A tetromino in the magnetic field B = 5

· ■ ■
■ ■ ·

These unit squares have the origin at the picture's lower left corner. Bound the lowest eigenvalue λ₁ of the continuum (−i∇ − A)², with curl A = B and hard walls.

Bounds, including that on |A|, are rounded outwards (lower ones down, upper ones up). Percentages come from the printed bounds.

The flux is 5×4/2π = 3.18 quanta. Take A = B(0.1x − 0.6y + 0.4, 0.4x − 0.1y − 0.5).

hull corner | A/B | squared
(3, 1) | (0.1, 0.6) | 0.37
(3, 2) | (−0.5, 0.5) | 0.5
(1, 2) | (−0.7, −0.3) | 0.58
(0, 1) | (−0.2, −0.6) | 0.4
(0, 0) | (0.4, −0.5) | 0.41
(2, 0) | (0.6, 0.3) | 0.45

So |A| ≤ 0.762B, and by the triangle inequality no √λₙ moves faster than 0.762 per unit of B. If the bound so carried for level n exceeds Ritz value n − 1, Lehmann–Goerisch restores tight lower bounds below n. Each step thus spends at least one level. At B = 0, where Lehmann–Goerisch starts the chain from Liu's bound on a higher level, 8.6672 ≤ λ₁ ≤ 8.6684. Each row carries one bound to the next field, checks it against the Ritz value below it, and encloses λ₁ there.

at the old B | new B | carried bound | Ritz | λ₁
λ₂₀ ≥ 87.49 | 0.05 | (√87.49 − 0.0381)² ≥ 86.77 | λ₁₉ ≤ 79.03 | 8.667 to 8.669
λ₁₉ ≥ 78.18 | 0.25 | (√78.18 − 0.1524)² ≥ 75.50 | λ₁₈ ≤ 72.60 | 8.669 to 8.671
λ₁₅ ≥ 68.37 | 0.9 | (√68.37 − 0.4953)² ≥ 60.42 | λ₁₄ ≤ 58.94 | 8.696 to 8.698
λ₁₄ ≥ 58.50 | 1.05 | (√58.50 − 0.1143)² ≥ 56.76 | λ₁₃ ≤ 55.46 | 8.707 to 8.709
λ₁₃ ≥ 55.05 | 1.5 | (√55.05 − 0.3429)² ≥ 50.07 | λ₁₂ ≤ 49.53 | 8.748 to 8.751
λ₁₁ ≥ 48.88 | 1.75 | (√48.88 − 0.1905)² ≥ 46.25 | λ₁₀ ≤ 45.60 | 8.778 to 8.781
λ₉ ≥ 45.22 | 2.25 | (√45.22 − 0.381)² ≥ 40.24 | λ₈ ≤ 39.50 | 8.851 to 8.853
λ₈ ≥ 39.25 | 2.8 | (√39.25 − 0.4191)² ≥ 34.17 | λ₇ ≤ 33.65 | 8.951 to 8.954
λ₇ ≥ 33.52 | 3.1 | (√33.52 − 0.2286)² ≥ 30.92 | λ₆ ≤ 30.33 | 9.015 to 9.018
λ₆ ≥ 30.20 | 3.4 | (√30.20 − 0.2286)² ≥ 27.73 | λ₅ ≤ 27.31 | 9.085 to 9.088
λ₅ ≥ 27.23 | 4.4 | (√27.23 − 0.762)² ≥ 19.85 | λ₄ ≤ 19.71 | 9.364 to 9.367
λ₄ ≥ 19.67 | 4.85 | (√19.67 − 0.3429)² ≥ 16.74 | λ₃ ≤ 16.64 | 9.511 to 9.515
λ₃ ≥ 16.56 | 5 | (√16.56 − 0.1143)² ≥ 15.64 | λ₂ ≤ 12.52 | 9.5639 to 9.5671

After 13 steps with 931 quintic functions (4.9 s), 9.5639 ≤ λ₁ ≤ 9.5671, a width of 0.36% of the magnetic shift, which is about 9.5671 − 8.6672 = 0.8999. Also 12.50 ≤ λ₂ ≤ 12.52. The Landau bound λ₁ ≥ B reaches 52% of λ₁, and the diamagnetic bound, which is the field-free 8.6672, reaches 91%. Uncertified, the field-free state has the position covariance C ≈ [0.1430, 0.0925; 0.0925, 0.1749], so its shift B² det C/tr C ≈ 1.29 in the best linear gauge is 1.43 times the true one.